Order of two Bloch levels at k = (0, 1/2, 1) in a rhombohedral lattice with space group R3̄c

A particle in the infinite continuum has H = −∇² + V, with

V = 0.5 C₁ − 0.3 C₂
C₁ = cos(2x − y) + cos(x − 2y) + cos(x + y)
C₂ = cos(3x − 2y − z) − cos(3x − y + z) − cos(2x − 3y − z) + cos(2x + y + z) + cos(x − 3y + z) − cos(x + 2y − z)

The coordinates are the phases bᵢ·r of the conventional cell's reciprocal basis, so ∇² = ∂x² + ∂x∂y + ∂y² + 0.25∂z², with energies in units of ħ²b₁²/2m. Reciprocal vectors G = (h, j, l) have integer entries with j + l − h divisible by 3, and |G|² = h² + hj + j² + 0.25l².

At Bloch vector k = (0, 1/2, 1), sector A is even under (x, y, z) → (−x, −y, −z), and odd under (−x + y, y, z + π). Sector B is even under (x − y, −y, −z + π), and odd under (−x, −y, −z). Bound their lowest levels, E_A and E_B, and Δ = E_B − E_A.

Bounds are rounded outwards (lower ones down, upper ones up), and each term in a sum's upper bound is rounded up. Percentages and bounds on Δ come from the printed numbers.

Term by term V ≥ −(0.5×3 + 0.3×6) = −3.3, and subdividing the cell proves V ≥ v = −1.71.

Sector A has symmetrized waves of kinetic energy 0.5, 2, 2.75, …, of which nine are needed.

function | kinetic energy t | mean square
f₁ = cos(y/2 + z) | 0.5 | 1/2
f₂ = cos(x − 3y/2 + z) + cos(x + y/2 − z) | 2 | 1
f₃ = cos(2x − 3y/2 − z) + cos(2x − y/2 + z) | 3.5 | 1
f₄ = cos(x − 5y/2 − z) + cos(x + 3y/2 + z) | 5 | 1
f₅ = cos(2x − 5y/2) − cos(2x + y/2) | 5.25 | 1
f₆ = cos(x − 5y/2 + 2z) − cos(x + 3y/2 − 2z) | 5.75 | 1
f₇ = cos(3x − 5y/2 − 2z) − cos(3x − y/2 + 2z) | 8.75 | 1
f₈ = cos(x − 7y/2) − cos(x + 5y/2) | 9.75 | 1
f₉ = cos(2x − 7y/2 − 2z) − cos(2x + 3y/2 + 2z) | 10.25 | 1

C₁f₁ = (1/2) f₂ + (1/2) f₃ + (1/2) f₄
C₂f₁ = −(1/2) f₅ + (1/2) f₆ + (1/2) f₇ + (1/2) f₈ − (1/2) f₉
Vf₁ = 0.25 f₂ + 0.25 f₃ + 0.25 f₄ + 0.15 f₅ − 0.15 f₆ − 0.15 f₇ − 0.15 f₈ + 0.15 f₉

So f₁ has energy θ = 0.5, and squared couplings (after normalization) w₂ = 0.25²×2 = 0.125, w₃ = 0.25²×2 = 0.125, w₄ = 0.25²×2 = 0.125, w₅ = 0.15²×2 = 0.045, w₆ = 0.15²×2 = 0.045, w₇ = 0.15²×2 = 0.045, w₈ = 0.15²×2 = 0.045 and w₉ = 0.15²×2 = 0.045. W = V − v is nonnegative with mean 1.71 in f₁, so Cauchy–Schwarz gives W ≥ |Wf₁⟩⟨Wf₁|/⟨f₁, Wf₁⟩ (Aronszajn). This rank-one term lifts the lowest level of −∇² + v from −1.21 to at least E, for any E between that and the next level, 0.29, at which Σ w/(t + v − E) ≤ 1.71²/(E + 1.21) − 1.71. At E = 0.03 the left side is 0.125/0.26 + 0.125/1.76 + 0.125/3.26 + 0.045/3.51 + 0.045/4.01 + 0.045/7.01 + 0.045/8.01 + 0.045/8.51 ≤ 0.481 + 0.072 + 0.039 + 0.013 + 0.012 + 0.007 + 0.006 + 0.006 = 0.636 and the right is at least 0.648, so E_A ≥ 0.03. V averages 0.25 in f₂, so f₁ + u f₂ has energy (0.5 + u + 4.5 u²)/(1 + 2 u²), and u = −0.14 gives E_A ≤ 0.44.

Sector B starts at t = 0.5, 0.75, 2, …, of which ten are needed.

function | t | mean square
g₁ = sin(y/2 + z) | 0.5 | 1/2
g₂ = sin(x − 3y/2 + z) − sin(x + y/2 − z) | 2 | 1
g₃ = sin(2x − 3y/2 − z) − sin(2x − y/2 + z) | 3.5 | 1
g₄ = sin(x − 5y/2 − z) − sin(x + 3y/2 + z) | 5 | 1
g₅ = sin(2x − 5y/2) + sin(2x + y/2) | 5.25 | 1
g₆ = sin(x − 5y/2 + 2z) + sin(x + 3y/2 − 2z) | 5.75 | 1
g₇ = sin(3x − 3y/2) | 6.75 | 1/2
g₈ = sin(3x − 5y/2 − 2z) + sin(3x − y/2 + 2z) | 8.75 | 1
g₉ = sin(x − 7y/2) + sin(x + 5y/2) | 9.75 | 1
g₁₀ = sin(2x − 7y/2 − 2z) + sin(2x + 3y/2 + 2z) | 10.25 | 1

C₁g₁ = (1/2) g₂ − (1/2) g₃ − (1/2) g₄
C₂g₁ = −(1/2) g₅ + (1/2) g₆ + g₇ − (1/2) g₈ − (1/2) g₉ + (1/2) g₁₀
Vg₁ = 0.25 g₂ − 0.25 g₃ − 0.25 g₄ + 0.15 g₅ − 0.15 g₆ − 0.3 g₇ + 0.15 g₈ + 0.15 g₉ − 0.15 g₁₀

Here θ = 0.5, and w₂ = 0.25²×2 = 0.125, w₃ = 0.25²×2 = 0.125, w₄ = 0.25²×2 = 0.125, w₅ = 0.15²×2 = 0.045, w₆ = 0.15²×2 = 0.045, w₇ = 0.3² = 0.09, w₈ = 0.15²×2 = 0.045, w₉ = 0.15²×2 = 0.045 and w₁₀ = 0.15²×2 = 0.045. Now W has mean 1.71, and E = −0.97 lies between −1.21 and −0.96. The sum is 0.125/1.26 + 0.125/2.76 + 0.125/4.26 + 0.045/4.51 + 0.045/5.01 + 0.09/6.01 + 0.045/8.01 + 0.045/9.01 + 0.045/9.51 ≤ 0.100 + 0.046 + 0.030 + 0.010 + 0.009 + 0.015 + 0.006 + 0.005 + 0.005 = 0.226, against 1.71²/0.24 − 1.71 ≥ 10.473, so E_B ≥ −0.97. V averages 0.25 in g₂, so g₁ + u g₂ has energy (0.5 + u + 4.5 u²)/(1 + 2 u²), and u = −0.14 gives E_B ≤ 0.44.

So far −1.41 ≤ Δ ≤ 0.41, which leaves the order open. Now let P project on a sector's n functions of least kinetic energy, listed above or not. Ritz's upper bound ignores the rest. Schur's lower bound keeps the couplings to them, but lowers V to −1.71 among them. Aronszajn's lowers W = V + 1.71 ≥ 0 to WP(PWP)⁻¹PW, and also bounds the second level, which Temple's inequality needs.

sector | n | Ritz (upper) | Schur | Aronszajn | Temple | (upper − best lower)/splitting | time
A | 1 | 0.50 | −0.04 | 0.03 | −3.44 | 5076% | 4 ms
A | 3 | 0.44 | 0.27 | 0.28 | −0.15 | 1728% | 4 ms
A | 8 | 0.402 | 0.308 | 0.314 | 0.157 | 950% | 4 ms
A | 19 | 0.357 | 0.332 | 0.333 | 0.250 | 259% | 7 ms
A | 44 | 0.33692 | 0.33662 | 0.33663 | 0.33413 | 3.1% | 12 ms
A | 99 | 0.336667 | 0.336652 | 0.336652 | 0.336445 | 0.16% | 31 ms
A | 218 | 0.33665329 | 0.33665324 | 0.33665324 | 0.33665216 | 0.00054% | 0.1 s
B | 1 | 0.50 | −0.97 | −0.97 | no bound | 1.6×10⁴% | 4 ms
B | 3 | 0.44 | 0.26 | 0.28 | no bound | 1728% | 5 ms
B | 7 | 0.397 | 0.300 | 0.307 | no bound | 972% | 5 ms
B | 16 | 0.345 | 0.324 | 0.324 | −2.037 | 227% | 6 ms
B | 39 | 0.32807 | 0.32731 | 0.32733 | 0.19295 | 8.0% | 11 ms
B | 87 | 0.327457 | 0.327390 | 0.327391 | 0.309171 | 0.71% | 25 ms
B | 193 | 0.32739453 | 0.32739437 | 0.32739437 | 0.32732009 | 0.0017% | 94 ms

Hence −0.00925892 ≤ Δ ≤ −0.00925871, and B is lower. Among all the levels at this k (uncertified), E_A is band 2 and E_B is band 1.

First-order perturbation theory gives Δ = 0, missing the splitting. Second order gives 0.5 − 0.125/1.5 − 0.125/3 − 0.125/4.5 − 0.045/4.75 − 0.045/5.25 − 0.045/8.25 − 0.045/9.25 − 0.045/9.75 ≈ 0.31424 for A, which is provably too low, by about 242% of |Δ|. For B it gives 0.5 − 0.125/1.5 − 0.125/3 − 0.125/4.5 − 0.045/4.75 − 0.045/5.25 − 0.09/6.25 − 0.045/8.25 − 0.045/9.25 − 0.045/9.75 ≈ 0.29984, which is provably too low, by about 298% of |Δ|.

Against E_B ≈ 0.3274, at n = 7 the Ritz value, 0.3968, is 0.0694 too high and the Schur bound, 0.3006, is 0.0268 too low. The omitted part of the state has mean kinetic energy 6.2 and mean potential −0.4 (uncertified), where the bound assumes −1.71. Giving every omitted function the least of their kinetic energies, 4.5, makes the Schur bound 0.2314, which multiplies its error by 3.6. Using the floor −3.3 instead makes the Schur bound 0.2115, which multiplies its error by 4.3.